Testing a 2-RDM bound against second-order perturbation theory: 6 electrons in 5 orbitals of alanine with its O5–C4–O6–H13 dihedral at 120°

Alanine (C₃H₇NO₂, SMILES CC(N)C(=O)O, with its heavy atoms numbered from the left), turned about its C4–O6 bond so that the dihedral O5–C4–O6–H13 is 120° (from 1°). Bond lengths in Å: C4–O5 1.20; C4–O6 1.34. We keep 6 electrons in 5 localized RHF/6-31G orbitals, and freeze the other 42. Filled in the mean field: 1 = σ(C4–O6), 2 = sp(O6), 3 = π(C4–O5). Empty: 4 = π*(C4–O5), 5 = σ*(C4–O6).

H = Σ h_pq E_pq + ½ Σ (pq|rs)(E_pq E_rs − δ_qr E_ps), where E_pq = a_p†a_q + b_p†b_q, and a and b annihilate up and down electrons. Our bounds are for this finite model, defined by these rounded integrals, with h_pq = h_qp, (pq|rs) = (qp|rs) = (rs|pq) and all others zero. Repulsion integrals under 5 were replaced by their mean field. All energies are in millihartree.
h11 = −3765, h22 = −3300, h33 = −2306, h44 = −2157, h55 = −2423, h12 = −290, h13 = −21, h14 = −10, h15 = 261, h23 = −61, h24 = 98, h25 = 106, h34 = −170, h45 = −20
(11|11) = 842, (11|22) = 590, (11|33) = 344, (11|44) = 452, (11|55) = 715, (22|22) = 876, (22|33) = 249, (22|44) = 322, (22|55) = 530, (33|33) = 585, (33|44) = 516, (33|55) = 390, (44|44) = 555, (44|55) = 491, (55|55) = 681
(12|12) = 35, (13|13) = 7, (14|14) = 18, (15|15) = 178, (24|24) = 23, (25|25) = 35, (34|34) = 154, (35|35) = 11, (45|45) = 31
(11|12) = 30, (11|15) = −86, (11|23) = 13, (11|24) = −25, (11|25) = −51, (11|34) = 93, (11|45) = 8, (22|12) = 33, (22|13) = 5, (22|15) = −160, (22|24) = −94, (22|25) = 18, (22|34) = 47, (22|45) = 12, (33|15) = 64, (33|23) = −9, (33|24) = 32, (33|25) = −23, (33|34) = −98, (44|15) = 79, (44|24) = 26, (44|25) = −33, (44|34) = 15, (55|12) = 13, (55|15) = −19, (55|23) = 11, (55|24) = −12, (55|25) = −42, (55|34) = 86, (55|45) = 6
(12|13) = 6, (12|15) = −24, (12|24) = −10, (12|25) = −23, (12|35) = 5, (12|45) = 14, (13|14) = 10, (13|35) = 8, (13|45) = 13, (14|25) = 6, (14|35) = 12, (14|45) = 20, (15|23) = 6, (15|24) = 38, (15|25) = −11, (15|34) = 25, (23|34) = 18, (24|25) = −5, (24|45) = −7, (25|34) = −10, (35|45) = 15

To see why a bound on the energy E of the lowest singlet is loose, we weaken the correlation. Let F = Σ ε_p n_p, where ε is the diagonal of the Fock matrix, and replace H by F + λ(H − F). Does the bound get the energy right to second order in λ, and which conditions make it do so? The variational 2-RDM (two-electron reduced density matrix) lower bound, or bootstrap, is a semidefinite program. Its unknowns are the one- and two-body moments (expectation values), and it minimizes ⟨H⟩ under conditions that the true state meets. The moments that it finds, the minimizer, need not be those of any state. They can be taken real, and averaged over spin rotations. We start with the sum rules ⟨N⟩ = 6, ⟨E_pq N⟩ = 6⟨E_pq⟩ and ⟨S²⟩ = 0, and with ⟨O†O⟩ ≥ 0 for every O that removes two electrons (the P condition), adds two (Q) or moves one (G). At each step we try further conditions, shortlist them by their results, and from that list keep the cheapest that gains at least nine tenths as much as the best, as λ → 0 when we aim at weak coupling and otherwise at λ = 1.

For orbital 1, say, α1 = a1†a1, β1 = b1†b1, α1′ = 1 − α1, n1 = E11, m1 = 2 − n1, S1 is its spin, and z1, s1 and d1 project on zero, single and double occupation. A configuration lists the number of electrons in each orbital. The upper bound comes from a trial state, here the lowest singlet eigenvector, at −11834.966. Its main configurations, with their weights rounded down, are 22200 96.2%, 22020 2.7%, 02202 0.52%, 22110 0.16%, 11211 0.10%, 12111 0.06%. Numbers are computed in floating point unless they are called proved. Proved bounds are rounded outwards. Unproved energies and gains can be off by 1 in their last digit, as we round them so that they add up. Working uses the printed numbers, an expectation value given without working uses the unrounded moments, and a 0 may be a small number rounded.

The ε_p = h_pp + Σ_i [2(pp|ii) − (pi|pi)], summed over filled i, are −1097, −781, −542, 228 and 623. The mean-field determinant has ⟨H⟩ = −11791.
Second-order perturbation theory lowers the energy by λ² times the sum over excitations of a squared matrix element divided by the rise in F. That is 154²/1540 ≈ 15.40 for 33→44, 178²/3440 ≈ 9.21 for 11→55, 4(6² − 6·38 + 38²)/2729 ≈ 1.84 for 12→45, 4(12² − 12·25 + 25²)/2490 ≈ 0.75 for 13→45, 35²/2808 ≈ 0.44 for 22→55, 23²/2018 ≈ 0.26 for 22→44, 4·10²/2174 ≈ 0.18 for 23→45, 18²/2650 ≈ 0.12 for 11→44 and 0.17 for the rest, which add up to 28.37.

At λ = 1, ½ and ¼, the lowest singlet's energy less the determinant's, divided by λ², is −43.966, −34.157 and −30.935. The gaps that P, Q and G leave, divided by λ², are 1.180, 0.826 and 0.742. Their limit as λ → 0 comes from another semidefinite program, for the first- and second-order changes in the moments, and is 0.705. It isn't zero, so P, Q and G get even the second-order energy wrong.

Step 1. We aim at weak coupling, and look at λ = ¼, with the lowest eigenvector there as the trial state. We show a few of the moments, rounded, in units of 10⁻⁶. We mostly pick ones that differ a lot from the trial state's, or that a test below depends on.
moment | meaning | trial state | minimizer
z1 | σ(C4–O6) empty | 197 | 216
m1m3 | holes in σ(C4–O6) times holes in π(C4–O5) | 22 | 183
m1n4 | holes in σ(C4–O6) times electrons in π*(C4–O5) | 80 | 234
m3n5 | holes in π(C4–O5) times electrons in σ*(C4–O6) | 33 | 204
S1·S4 | spin correlation of σ(C4–O6) and π*(C4–O5) | 11 | 18
E51² | a pair from σ(C4–O6) to σ*(C4–O6) | −27840 | −28561
E31E54 | electrons from σ(C4–O6) to π(C4–O5) and from π*(C4–O5) to σ*(C4–O6) | −342 | −509
Against the trial state, the minimizer changes the terms of H that move no electrons by +0.047. Among the others, it saves most on moving a pair from σ(C4–O6) to σ*(C4–O6) (−0.032), then two electrons from σ(C4–O6) and π(C4–O5) to π*(C4–O5) and σ*(C4–O6) (−0.023), then a pair from σ(C4–O6) to π*(C4–O5) (−0.015).
With K = n4 + n5 electrons excited, ⟨K(K − 1)⟩/⟨K⟩ would be 1 for double excitations alone. It is 1.00 in the trial state and 1.19 in the minimizer, whose excitations come in larger bunches.

To leading order, a double excitation's probability is the square of its amplitude, the moment that moves two electrons from given filled to given empty spin orbitals. So the sum of those squares, divided by half the number of excited electrons, should be at most 1 to that order. It is 0.999 in the trial state and 1.027 in the minimizer, which gets more amplitude than it pays for in excited electrons.

To find the numbered tests, we scan thousands of simple inequalities at the minimizer, and pick a few that it breaks, favouring short ones with a large estimated gain.

(1) W = S1·S5 − S1·S4 vanishes unless σ(C4–O6) has an unpaired electron. If only orbital 5 has one too, W ≥ −¾, and if only 4 has, W ≥ −¼. If both have, W is 0 in the quartet and ±½√3 in the doublets. So, rounding down, W ≥ −⅞ s1.
⟨⅞ s1 + S1·S5 − S1·S4⟩ = ⅞(46) + (−36) − 18 = −13.75, which is impossible. The trial state gives 7.6.

Erdahl's T1 condition is ⟨O†O + OO†⟩ ≥ 0 for any sum O of products of three annihilators. The three-body terms cancel.
(2) This tests the amplitude for moving two electrons from σ(C4–O6) and π*(C4–O5) to π(C4–O5) and σ*(C4–O6) with the T1 operators u = a1b4a5, v = a3a4b4 and w = a3a5b5, writing (u,v) for ⟨u†v + vu†⟩.
(u,u) = ⟨α1β4α5 + α1′β4′α5′⟩ = ⟨½ m1 − ¼ m1n4 − ¼ m1n5 + ¼ n4n5 − ⅓ S1·S4 + ⅓ S1·S5 − ⅓ S4·S5⟩ = ½(477) − ¼(234) − ¼(905) + ¼(258) − ⅓(18) + ⅓(−36) − ⅓(−16) ≈ 5.6
(v,v) = ⟨α3α4β4 + α3′α4′β4′⟩ = ⟨½ m3 + d4 − ½ m3n4⟩ = ½(1584) + 800 − ½(3152) = 16
(w,w) = ⟨α3α5β5 + α3′α5′β5′⟩ = ⟨½ m3 + d5 − ½ m3n5⟩ = ½(1584) + 226 − ½(204) = 916
(u,v) = ⟨−a1†a5†a4a3⟩ = ⟨−⅙ E13E54 + ⅙ E53E14⟩ = −⅙(−23) + ⅙(−23) = 0
(u,w) = ⟨−a3†b5†b4a1⟩ = ⟨−⅓ E31E54 − ⅙ E51E34⟩ = −⅓(−509) − ⅙(329) ≈ 115
(v,w) = ⟨a5†b5†b4a4⟩ = ⟨½ E54²⟩ = ½(223) = 111.5
For O = 6u + 4v − w, (O,O) = 36(5.6) + 16(16) + 916 + 48(0) − 12(115) − 8(111.5) ≈ −898, which is impossible. The trial state gives 385.

T2 is like T1, but for products of a creator followed by two annihilators. T2′ extends T2 by letting each of its two squares add its own single annihilators, on any of the same orbitals, to O. Braces limit O to some orbitals. Three sets in braces give the orbitals for each of O's three factors. Doublet or quartet limits O to that spin. We can ask that a few orbitals have a positive reduced density matrix, with only the electron numbers and spins that the other orbitals can complete. Its higher moments are new unknowns, shared with any other condition on those orbitals.
A condition's cost is its number of Lagrange multipliers: one for an equation or inequality, and r(r + 1)/2 for each spin block with r rows, which makes 1000 for P, Q and G.
Several candidates are chosen in advance, with each factor on all the filled or all the empty orbitals. They include two blocks of T2′ that we already expect, together, to get the second order right. To search for good orbitals for another condition, we estimate the gains of many choices at the λ that we look at, solve with up to three of the most promising, and list the best at that λ. Other candidates may just take the orbitals of a numbered test. In all we solve with 15 conditions, and list 12.
condition | cost | gap/λ² at 1 | at ½ | at ¼ | as λ → 0
quartet T1 | 55 | 1.180 | 0.826 | 0.742 | 0.705
(1) for every choice of orbitals | 60 | 1.180 | 0.820 | 0.729 | 0.685
density matrix of {3,4,5} | 91 | 0.966 | 0.549 | 0.471 | 0.453
(2) for every choice of orbitals | 120 | 1.053 | 0.707 | 0.654 | 0.654
T1 on {1,2,3}{1,2,3}{4,5} | 192 | 0.685 | 0.334 | 0.285 | 0.313
T2 on {4,5}†{1,2,3}{1,2,3} | 192 | 1.180 | 0.826 | 0.742 | 0.705
T2′ on {1,2,3}†{4,5}{4,5} | 259 | 0.582 | 0.234 | 0.145 | 0.134
quartet T2 on {1,3,4,5} | 300 | 0.535 | 0.259 | 0.229 | 0.231
T2′ on {1,3}†{1,3}{4,5} | 336 | 0.811 | 0.397 | 0.333 | 0.326
T2′ on {4,5}†{1,2,3}{1,2,3} | 427 | 0.773 | 0.313 | 0.197 | 0.138
T2′ on {1,2,3}†{4,5}{4,5} plus T2′ on {4,5}†{1,2,3}{1,2,3} | 686 | 0.577 | 0.209 | 0.094 | 0.000
T2 on {1,2,3}†{1,2,3}{4,5} | 837 | 0.574 | 0.201 | 0.116 | 0.108
The cheapest that gets the second order right, to these digits, is T2′ on {1,2,3}†{4,5}{4,5} plus T2′ on {4,5}†{1,2,3}{1,2,3}. We keep T2′ on {1,2,3}†{4,5}{4,5} plus T2′ on {4,5}†{1,2,3}{1,2,3}.

Step 2. We aim at full strength, and look at λ = 1. The unit is now 10⁻⁵.
moment | meaning | trial state | minimizer
m1m3 | holes in σ(C4–O6) times holes in π(C4–O5) | 135 | 447
m1n5 | holes in σ(C4–O6) times electrons in σ*(C4–O6) | 2418 | 2557
m3n5 | holes in π(C4–O5) times electrons in σ*(C4–O6) | 165 | 480
E51 | an electron from σ(C4–O6) to σ*(C4–O6) | 591 | 600
E21² | a pair from σ(C4–O6) to sp(O6) | 266 | 312
Against the trial state, the minimizer changes the terms of H that move no electrons by +1.19. Among the others, it saves most on moving an electron from σ(C4–O6) to σ*(C4–O6) (−0.31), then a pair from σ(C4–O6) to σ*(C4–O6) (−0.30), then two electrons from σ(C4–O6) and π(C4–O5) to π*(C4–O5) and σ*(C4–O6) (−0.25).

(3) This tests the amplitude for moving a pair from σ(C4–O6) to sp(O6) with the T1 operators u = a1b1a5 and v = a2b2a5.
(u,u) = ⟨α1β1α5 + α1′β1′α5′⟩ = ⟨½ n5 + z1 − ½ m1n5⟩ = ½(1480) + 563 − ½(2557) = 24.5
(v,v) = ⟨α2β2α5 + α2′β2′α5′⟩ = ⟨½ n5 + z2 − ½ m2n5⟩ = ½(1480) + 66 − ½(397) = 607.5
(u,v) = ⟨a2†b2†b1a1⟩ = ⟨½ E21²⟩ = ½(312) = 156
For O = 4u − v, (O,O) = 16(24.5) + 607.5 − 8(156) = −248.5, which is impossible. The trial state gives 275.

We solve with 10 conditions, and list 5.
condition | cost | gap/λ² at 1 | at ½ | at ¼ | as λ → 0
T1 on {5}{1,2}{1,2} | 11 | 0.558 | 0.205 | 0.093 | 0.000
T2 on {4,5}†{1,2,3}{4,5} | 378 | 0.519 | 0.178 | 0.080 | 0.000
T2 on {1,4,5} | 423 | 0.547 | 0.207 | 0.094 | 0.000
quartet T2 on {1,2,3,4,5}†{1,4,5}{3,4,5} | 465 | 0.287 | 0.091 | 0.041 | 0.000
T2′ on {1,4,5} | 606 | 0.547 | 0.207 | 0.094 | 0.000
We keep quartet T2 on {1,2,3,4,5}†{1,4,5}{3,4,5}.

Step 3. We aim at full strength, and look at λ = 1. The unit is now 10⁻⁴.
moment | meaning | trial state | minimizer
m2n4 | holes in sp(O6) times electrons in π*(C4–O5) | 23 | 32
m3n5 | holes in π(C4–O5) times electrons in σ*(C4–O6) | 17 | 28
n4n5 | electrons in π*(C4–O5) times electrons in σ*(C4–O6) | 27 | 42
E51² | a pair from σ(C4–O6) to σ*(C4–O6) | −1462 | −1469
E41E53 | electrons from σ(C4–O6) to π*(C4–O5) and from π(C4–O5) to σ*(C4–O6) | −184 | −214
Against the trial state, the minimizer changes the terms of H that move no electrons by +0.610. Among the others, it saves most on moving a pair from σ(C4–O6) to σ*(C4–O6) (−0.126), then two electrons from σ(C4–O6) and π(C4–O5) to π*(C4–O5) and σ*(C4–O6) (−0.121), then a pair from sp(O6) to π*(C4–O5) (−0.100).

We solve with 8 conditions, and list 6.
condition | cost | gap/λ² at 1 | at ½ | at ¼ | as λ → 0
quartet T1 | 55 | 0.287 | 0.091 | 0.041 | 0.000
T1 on {1,2,3}{4,5}{4,5} | 84 | 0.287 | 0.091 | 0.041 | 0.000
T1 on {1,2,3}{1,2,3}{4,5} | 192 | 0.279 | 0.090 | 0.038 | 0.000
T2 on {1,2,3} | 423 | 0.287 | 0.091 | 0.041 | 0.000
T2 on {1,2,3}†{1,2,3}{4,5} | 837 | 0.277 | 0.082 | 0.031 | 0.000
all of T1 | 875 | 0.107 | 0.019 | 0.004 | 0.000
We keep all of T1.

At λ = 1 the gap is now 0.107, and the error in the second-order energy has gone from 0.705 to 0.000. Leaving out each addition in turn would lose 0.005, 0.006 and 0.180 at λ = 1. For comparison, P, Q and G would leave 0.118 with all of T1 at a cost of 875, or 0.002 with all of T2′ at a cost of 10455.

For the conditions that we kept, the Lagrange multipliers write H as a constant plus terms with nonnegative expectation values (a sum-of-squares certificate, too long to print). Rounding them and the trial state, checking in exact arithmetic and rounding the result outwards proves −11835.074 ≤ E ≤ −11834.965.
Evaluating the certificate in the trial state shows where the remaining gap is, rounded so as to add up: 0.012 in Q, 0.047 in G, 0.013 in T2′ on {1,2,3}†{4,5}{4,5} plus T2′ on {4,5}†{1,2,3}{1,2,3}, 0.004 in quartet T2 on {1,2,3,4,5}†{1,4,5}{3,4,5} and 0.031 in all of T1. The other condition has under 0.001.